A Landau-level droplet of ten bosons at L = 22 with Gaussian repulsion: bounds from smaller clusters

Ten bosons in the plane are restricted to one Landau level, with orbitals of angular momentum 0, 1, 2, … and total angular momentum L = 22, which leaves 807 states. A pair of relative angular momentum m (even) has the energy V_m = (9/10)^m, as for a Gaussian potential in the lowest level. Bound the least interaction energy E.

Bounds are rounded outwards (lower ones down, upper ones up), the certificate's constant down, and the first term of each S(x) up. Gaps come from the printed numbers.

The energy is Σ V_m n_m, where n_m ≥ 0 is the mean number of pairs with that m, so conditions on the n_m bound it from below. The m of the 45 pairs sum to 10/2 times the part of L that isn't in the centre of mass, so Σ m n_m ≤ 10·22/2 = 110, a mean m ≤ 22/9. The optimum, on the convex hull of V_m, is n₂ = 35 and n₄ = 10, with V₂ = 0.81 and V₄ = 0.6561, so E ≥ 35·0.81 + 10·0.6561 → 34.91.

The guiding-centre structure factor at wave number √x is a mean square. Averaged over directions, that says S(x) = 5 exp(x/2) + Σ n_m L_m(x) ≥ 0, with Laguerre's L_m. With the first term rounded up, that optimum has S(1.2) ≈ 9.12 + 35·(−0.680) + 10·(−0.546) ≈ −20.1. Imposing it at 19 points up to x = 5 gives 35.31, at n₀ ≈ 11.27, n₂ ≈ 12.45 and n₄ ≈ 21.27 (rounded afterwards). The rounded certificate is V_m ≥ 0.9723 − 0.075 m + 0.026 L_m(1) for m = 0, 2, …, 22, so E ≥ 45·0.9723 − 0.075·110 − 0.026·8.25 ≥ 35.28. The unrounded certificate, which isn't printed, proves the stronger 35.31.

Clusters give another bound. Let e_k(M) be the least energy of k particles with angular momentum M. Any k of the ten have the same energy per pair as the whole, and a mean internal M ≤ 22(k − 1)/9, so the lower convex hull of e_k over all M ≤ 22 bounds that energy. Only M near the mean are listed, but the hull also takes in the others, bounded by diagonalization or by the hull for k − 1.
k = 3, mean M ≤ 44/9: for M = 0 to 9, e₃ ≥ 3, 3, 2.715, 2.5725, 2.4706, 2.3484, 2.2052, 2.1562, 2.0283, 1.8906. The one internal state at M = 3 has (3 V₀ + 9 V₂)/4. The hull rests on M = 3 and 6, so E ≥ (45/3)·[(10/27)·2.5725 + (17/27)·2.2052] ≥ 35.11.
k = 4, mean M ≤ 22/3: for M = 3 to 12, e₄ ≥ 5.43, 5.24, 5.1221, 4.9162, 4.7583, 4.5919, 4.4695, 4.3241, 4.1853, 4.032. The hull rests on M = 4 and 8, so E ≥ (45/6)·[(1/6)·5.24 + (5/6)·4.5919] ≥ 35.24.
k = 5, mean M ≤ 88/9: for M = 5 to 14, e₅ ≥ 8.8125, 8.6293, 8.422, 8.1974, 8.011, 7.7983, 7.645, 7.4591, 7.2719, 7.1158. The hull rests on M = 8 and 10, so E ≥ (45/10)·[(1/9)·8.1974 + (8/9)·7.7983] ≥ 35.29.
k = 6, mean M ≤ 110/9: for M = 8 to 17, e₆ ≥ 12.8107, 12.5566, 12.3121, 12.0856, 11.8278, 11.6659, 11.431, 11.1927, 10.991, 10.8037. The hull rests on M = 12 and 15, so E ≥ (45/15)·[(25/27)·11.8278 + (2/27)·11.1927] ≥ 35.34.
k = 7, mean M ≤ 44/3: for M = 10 to 19, e₇ ≥ 17.8143, 17.5415, 17.2448, 16.9805, 16.6819, 16.4747, 16.2161, 15.947, 15.7016, 15.462. The hull rests on M = 14 and 18, so E ≥ (45/21)·[(5/6)·16.6819 + (1/6)·15.7016] ≥ 35.39.
k = 8, mean M ≤ 154/9: for M = 13 to 22, e₈ ≥ 23.3416, 23.0015, 22.7015, 22.3592, 22.1305, 21.8317, 21.5169, 21.2471, 20.9608, 20.6813. The hull rests on M = 16 and 19, so E ≥ (45/28)·[(17/27)·22.3592 + (10/27)·21.5169] ≥ 35.43.

From above, the best single configuration, in the orbitals 0¹ 2⁸ 6¹ (exponents are occupations), has n₀, n₂, …, n₁₄ ≈ 16.28, 12.47, 13.47, 1.03, 1.75, 0, 0, 0 and, from all its unrounded n_m, E ≤ 36.52. Diagonalization gives 13.53, 12.16, 15.42, 3.54, 0.34, 0.004, 3×10⁻⁵, 5×10⁻⁷ and E ≤ 35.54.
bound | largest matrix | E ≥ | gap/35.54 | time
pairs | 1 | 34.91 | 1.8% | –
pairs and S(x) | 1 | 35.31 | 0.65% | 4 ms
k = 3 | 12 | 35.11 | 1.2% | 10 ms
k = 4 | 34 | 35.24 | 0.84% | 10 ms
k = 5 | 70 | 35.29 | 0.70% | 20 ms
k = 6 | 391 | 35.34 | 0.56% | 0.1 s
k = 7 | 522 | 35.39 | 0.42% | 0.2 s
k = 8 | 638 | 35.43 | 0.31% | 0.3 s

For L = 19 to 24, the best of these methods, rerun at each L, put E in [36.56, 36.62], [36.16, 36.19], [35.78, 35.91], [35.43, 35.54], [35.08, 35.14], [34.73, 34.80]. So it falls strictly on reaching L = 20, 21, 22, 23 and 24, where the lowest state can't be a centre-of-mass excitation.